Bottom of the lowest band, from local energies, in a tetragonal lattice with space group P4̄2₁c

A particle in the infinite continuum has H = −∇² + V, where

V = 4 C₁ + 2 C₂ + 5 C₃
C₁ = cos x cos z + cos y cos z
C₂ = cos x sin 2z − cos y sin 2z
C₃ = sin x sin y sin 2z

The coordinates are the phases bᵢ·r of the cell's reciprocal basis, so ∇² = ∂x² + ∂y² + 0.75∂z², with energies in units of ħ²b₁²/2m. Reciprocal vectors G = (h, j, l) have integer entries, and |G|² = h² + j² + 0.75l². Bound the least energy E₀, which is measured from V's mean.

Bounds are rounded outwards (lower ones down, upper ones up). Percentages come from the printed numbers.

Term by term V ≥ −(4×2 + 2×2 + 5×1) = −17, and subdividing the cell proves V ≥ v = −8.01. To improve on E₀ ≥ −8.01, write H = (∇ + ∇S)†·(∇ + ∇S) + ε, with S real and periodic. Here ε = V + ∇²S − |∇S|² is the local energy of exp(−S). The first term is nonnegative and annihilates exp(−S), so min ε ≤ E₀ ≤ max ε (Barta).

Build S from C₁, C₂ and C₃. Each symmetrized wave C below has −∇²C = tC, so its coefficient in ∇Cᵢ·∇Cⱼ is that in CᵢCⱼ times (tᵢ + tⱼ − t)/2.

wave | t | size at most
C₁ | 1.75 | 2
C₂ | 4 | 2
C₃ | 5 | 1
C₄ = cos x cos y | 2 | 1
C₅ = cos 2z | 3 | 1
C₆ = cos 2x + cos 2y | 4 | 2
C₇ = cos 2x sin z − cos 2y sin z | 4.75 | 2
C₈ = sin 2x sin y − sin x sin 2y | 5 | 2
C₉ = cos x cos y cos 2z | 5 | 1
C₁₀ = sin 2x sin y sin z + sin x sin 2y sin z | 5.75 | 2
C₁₁ = cos 2x cos 2z + cos 2y cos 2z | 7 | 2
C₁₂ = cos 2x cos 2y | 8 | 1
C₁₃ = cos 2x sin 3z − cos 2y sin 3z | 10.75 | 2
C₁₄ = sin 2x sin y sin 3z + sin x sin 2y sin 3z | 11.75 | 2
C₁₅ = cos 4z | 12 | 1
C₁₆ = cos x cos y cos 4z | 14 | 1
C₁₇ = cos 2x cos 4z + cos 2y cos 4z | 16 | 2
C₁₈ = sin 2x sin y cos 4z − sin x sin 2y cos 4z | 17 | 2
C₁₉ = cos 2x cos 2y cos 4z | 20 | 1

C₁² = 1/2 + C₄ + (1/2) C₅ + (1/4) C₆ + C₉ + (1/4) C₁₁, so |∇C₁|² = 7/8 + (3/4) C₄ + (1/8) C₅ − (1/16) C₆ − (3/4) C₉ − (7/16) C₁₁
C₁C₂ = (1/4) C₇ + (1/4) C₁₃, so ∇C₁·∇C₂ = (1/8) C₇ − (5/8) C₁₃
C₁C₃ = (1/4) C₁₀ + (1/4) C₁₄, so ∇C₁·∇C₃ = (1/8) C₁₀ − (5/8) C₁₄
C₂² = 1/2 − C₄ + (1/4) C₆ − (1/2) C₁₅ + C₁₆ − (1/4) C₁₇, so |∇C₂|² = 2 − 3 C₄ + (1/2) C₆ + C₁₅ − 3 C₁₆ + C₁₇
C₂C₃ = (1/4) C₈ − (1/4) C₁₈, so ∇C₂·∇C₃ = (1/2) C₈ + C₁₈
C₃² = 1/8 − (1/8) C₆ + (1/8) C₁₂ − (1/8) C₁₅ + (1/8) C₁₇ − (1/8) C₁₉, so |∇C₃|² = 5/8 − (3/8) C₆ + (1/8) C₁₂ + (1/8) C₁₅ − (3/8) C₁₇ + (5/8) C₁₉

For S = s₁C₁ + s₂C₂ + s₃C₃, ε has mean −0.875 s₁² − 2 s₂² − 0.625 s₃², and its terms include C₁ times 4 − 1.75 s₁, C₂ times 2 − 4 s₂ and C₃ times 5 − 5 s₃.

The coefficients 16/7, 0.5 and 1 would make ∇²S cancel V. Tuned for a term-by-term estimate, S = 0.3 C₁ + 0.29 C₂ + 0.48 C₃ gives
ε = −0.39095 + 3.475 C₁ + 0.84 C₂ + 2.6 C₃ + 0.1848 C₄ − 0.01125 C₅ + 0.049975 C₆ − 0.02175 C₇ − 0.1392 C₈ + 0.0675 C₉ − 0.036 C₁₀ + 0.039375 C₁₁ − 0.0288 C₁₂ + 0.10875 C₁₃ + 0.18 C₁₄ − 0.1129 C₁₅ + 0.2523 C₁₆ + 0.0023 C₁₇ − 0.2784 C₁₈ − 0.144 C₁₉.
The waves add up to at most 13.744 in size, so E₀ ≥ −14.14, which is no better than v.

Tuned for the true minimum, S = C₁ + 0.2 C₂ + 0.54 C₃ gives
ε = −1.13725 + 2.25 C₁ + 1.2 C₂ + 2.3 C₃ − 0.63 C₄ − 0.125 C₅ + 0.15185 C₆ − 0.05 C₇ − 0.108 C₈ + 0.75 C₉ − 0.135 C₁₀ + 0.4375 C₁₁ − 0.03645 C₁₂ + 0.25 C₁₃ + 0.675 C₁₄ − 0.07645 C₁₅ + 0.12 C₁₆ + 0.06935 C₁₇ − 0.216 C₁₈ − 0.18225 C₁₉.
Subdivision proves −4.69 ≤ ε ≤ 4.6 everywhere.

Since min ε is concave in S, it can be maximized numerically, and then proved by subdivision. The listed waves join S in order of their terms' sizes in the last ε above. The shortfall is measured from the upper end of −3.9605 ≤ E₀ ≤ −3.9604, which Ritz's method and a Schur complement give in 469 fully symmetric functions (the ground state is positive, so it has that symmetry).

waves in S | rounded coefficients of C₁, C₂, C₃ | E₀ ≥ | relative shortfall | time
C₁, C₂ and C₃ | 1.0, 0.20, 0.55 | −4.69 | 18% | 0.5 s
+ C₁₁, C₁₄ | 1.2, 0.27, 0.72 | −4.42 | 12% | 0.5 s
+ C₄, C₉, C₁₃ | 1.2, 0.25, 0.68 | −4.28 | 8.1% | 0.6 s
+ C₆, C₈, C₁₀, C₁₈, C₁₉ | 1.3, 0.30, 0.62 | −4.12 | 4.0% | 0.8 s
+ C₅, C₇, C₁₂, C₁₅, C₁₆, C₁₇ | 1.3, 0.30, 0.66 | −4.10 | 3.5% | 0.96 s
+ 19 more from the previous row's ε | 1.5, 0.29, 0.70 | −4.039 | 2.0% | 1.8 s

The dual of the first row minimizes the energy over densities subject only to the uncertainty relation ⟨−∇²⟩ ≥ (49/64) ⟨C₁⟩²/⟨7/8 + (3/4) C₄ + (1/8) C₅ − (1/16) C₆ − (3/4) C₉ − (7/16) C₁₁⟩ and those for other mixtures of C₁, C₂ and C₃. These means are uncertified:

mean of | relaxed density | ground state
C₁ | −1.5 | −1.3
C₂ | 0 | −0.045
C₃ | 0 | −0.059
−∇² | 1.3 | 1.8

Second-order perturbation theory gives −4²×(1/2)/1.75 − 2²×(1/2)/4 − 5²×(1/8)/5 ≈ −5.696, which is provably too low, by about 44% of |E₀|.